The mixture A₄B₃C₂ in a one-dimensional trap, with Gaussian forces

Four bosons A of mass 4, three bosons B of mass 2 and two bosons C of mass 3 move in ℝ, each with p²/2m + ½mx² (ħ = ω = 1). A pair at distance r has V = −0.4 exp(−r²) for AA, V = −0.4 exp(−r²) for AB, V = 0.8 exp(−r²) for AC, V = −0.4 exp(−r²) for BB, V = −0.4 exp(−r²) for BC and V = 0.4 exp(−r²) for CC. E is the ground-state energy.

Bounds, including those on the pairs' levels, are rounded outwards (lower ones down, upper ones up). The gap and percentages come from the printed numbers.

The total mass is 16 + 6 + 6 = 28. Post's identity makes H − 1/2 a sum of pair terms ½wp² + ½kr² + V, with k = mm′/28 and w = (m + m′)²/(28mm′). Bazley's projection certifies their levels.
pair | number | k | w | √(wk) | first order | level ≥
AA | 6 | 4/7 | 1/7 | 0.2857 | 0.1429 − 0.3266 | −0.1926
AB | 12 | 2/7 | 9/56 | 0.21429 | 0.1071 − 0.3024 | −0.2113
AC | 8 | 3/7 | 7/48 | 0.2500 | 0.1250 + 0.6358 | 0.6527
BB | 3 | 1/7 | 1/7 | 0.14286 | 0.0714 − 0.2828 | −0.2379
BC | 6 | 3/14 | 25/168 | 0.1786 | 0.0893 − 0.2954 | −0.2261
CC | 1 | 9/28 | 1/7 | 0.21429 | 0.1071 + 0.3098 | 0.3897
So E ≥ 0.5 − 6 × 0.1926 − 12 × 0.2113 + 8 × 0.6527 − 3 × 0.2379 − 6 × 0.2261 + 0.3897 = 0.3498.

The internal kinetic energy of A₄, B₃ and C₂ can be reshared, since any normalized mix of pᵢ − P/N, pⱼ − P′/N′ and two species' relative momentum is conjugate to r, with P and P′ their total momenta. A share s from N bosons of total mass M gives like pairs w = 4s/M, and n unlike pairs √w = Σ√(s(N − 1)²/Mn) + √((M + M′)²/28MM′n). A gives 0.603 (was 4/7) to AA, 0.307 (was 3/14) to AB and 0.09 (was 3/14) to AC; B gives 0.504 (was 4/7) to AB, 0.279 (was 3/14) to BB and 0.217 (was 3/14) to BC; C gives 0.382 (was 4/7) to AC, 0.559 (was 3/14) to BC and 0.059 (was 3/14) to CC (0.86 s to optimize).
pair | w, rounded down | √(wk) | first order | level ≥
AA | 0.603 × 1/4 ≥ 0.15075 | 0.2935 | 0.1468 − 0.3251 | −0.1873
AB | [√(0.307 × 3/64) + √(0.504 × 1/18) + √(121/8064)]² ≥ 0.16792 | 0.2190 | 0.1095 − 0.3009 | −0.2075
AC | [√(0.09 × 9/128) + √(0.382 × 1/48) + √(121/5376)]² ≥ 0.10162 | 0.20869 | 0.1043 + 0.6561 | 0.6364
BB | 0.279 × 2/3 ≥ 0.18600 | 0.1630 | 0.0815 − 0.2734 | −0.2181
BC | [√(0.217 × 1/9) + √(0.559 × 1/36) + √(1/42)]² ≥ 0.18852 | 0.2010 | 0.1005 − 0.2873 | −0.2067
CC | 0.059 × 2/3 ≥ 0.039333 | 0.1124 | 0.0562 + 0.3443 | 0.3624
Now E ≥ 0.5 − 6 × 0.1873 − 12 × 0.2075 + 8 × 0.6364 − 3 × 0.2181 − 6 × 0.2067 + 0.3624 = 0.4453.

From above take exp(−½Σar²), with a = 0.85 for AA, 0.45 for AB, 0.072 for AC, 0.28 for BB, 0.33 for BC and 0.23 for CC. A pair has ⟨r²⟩ = (1/2)R and ⟨exp(−r²)⟩ = (1 + R)^(−1/2), where R is its resistance in a network of conductances a. Modes within A have stiffness 4 × 0.85 + 3 × 0.45 + 2 × 0.072 = 4.894, within B have stiffness 4 × 0.45 + 3 × 0.28 + 2 × 0.33 = 3.3 and within C have stiffness 4 × 0.072 + 3 × 0.33 + 2 × 0.23 = 1.738. Energies are rounded up.
pair | R | (1/4)a(1/m + 1/m′) | (1/4)kR | ⟨V⟩ | all such pairs
AA | 2/4.894 ≈ 0.4087 | 0.1063 | 0.0584 | −0.3370 | −1.0338
AB | (3/4)/4.894 + (2/3)/3.3 + 1/5.846 ≈ 0.5263 | 0.0844 | 0.0376 | −0.3237 | −2.4204
AC | (3/4)/4.894 + (1/2)/1.738 + 1/2.025 ≈ 0.9348 | 0.0105 | 0.1002 | 0.5752 | 5.4872
BB | 2/3.3 ≈ 0.6061 | 0.0700 | 0.0217 | −0.3156 | −0.6717
BC | (2/3)/3.3 + (1/2)/1.738 + 1/2.5005 ≈ 0.8896 | 0.0688 | 0.0477 | −0.2909 | −1.0464
CC | 2/1.738 ≈ 1.151 | 0.0384 | 0.0925 | 0.2728 | 0.4037
With the centre of mass, E ≤ 1.2186.

So 0.4453 ≤ E ≤ 1.2186. The gap 0.7733 is 5.7% of the trial state's Σ|⟨V⟩| = 13.5, and resharing closed 11% of Post's. Gaussians of the unrounded widths overshoot the reshared levels by totals of 0.0055 for AA, 0.0139 for AB, 0.5294 for AC, 0.0028 for BB, 0.0989 for BC and 0.0115 for CC, leaving 0.1113 for the trial state's extra kinetic energy and rounding. Attraction wins, as E is below the free 4.5. Without the trap this state has internal energy −1.328 or less, so some of the atoms bind by themselves.

Changing only AB gives:
V for AB | A's share to AB | Post | reshared | upper
0.4 exp(−r²) | 0.055 | 7.441 | 7.731 | 8.472
−0.2 exp(−r²) | 0.234 | 2.302 | 2.402 | 3.138
−0.8 exp(−r²) | 0.425 | −3.707 | −3.560 | −2.737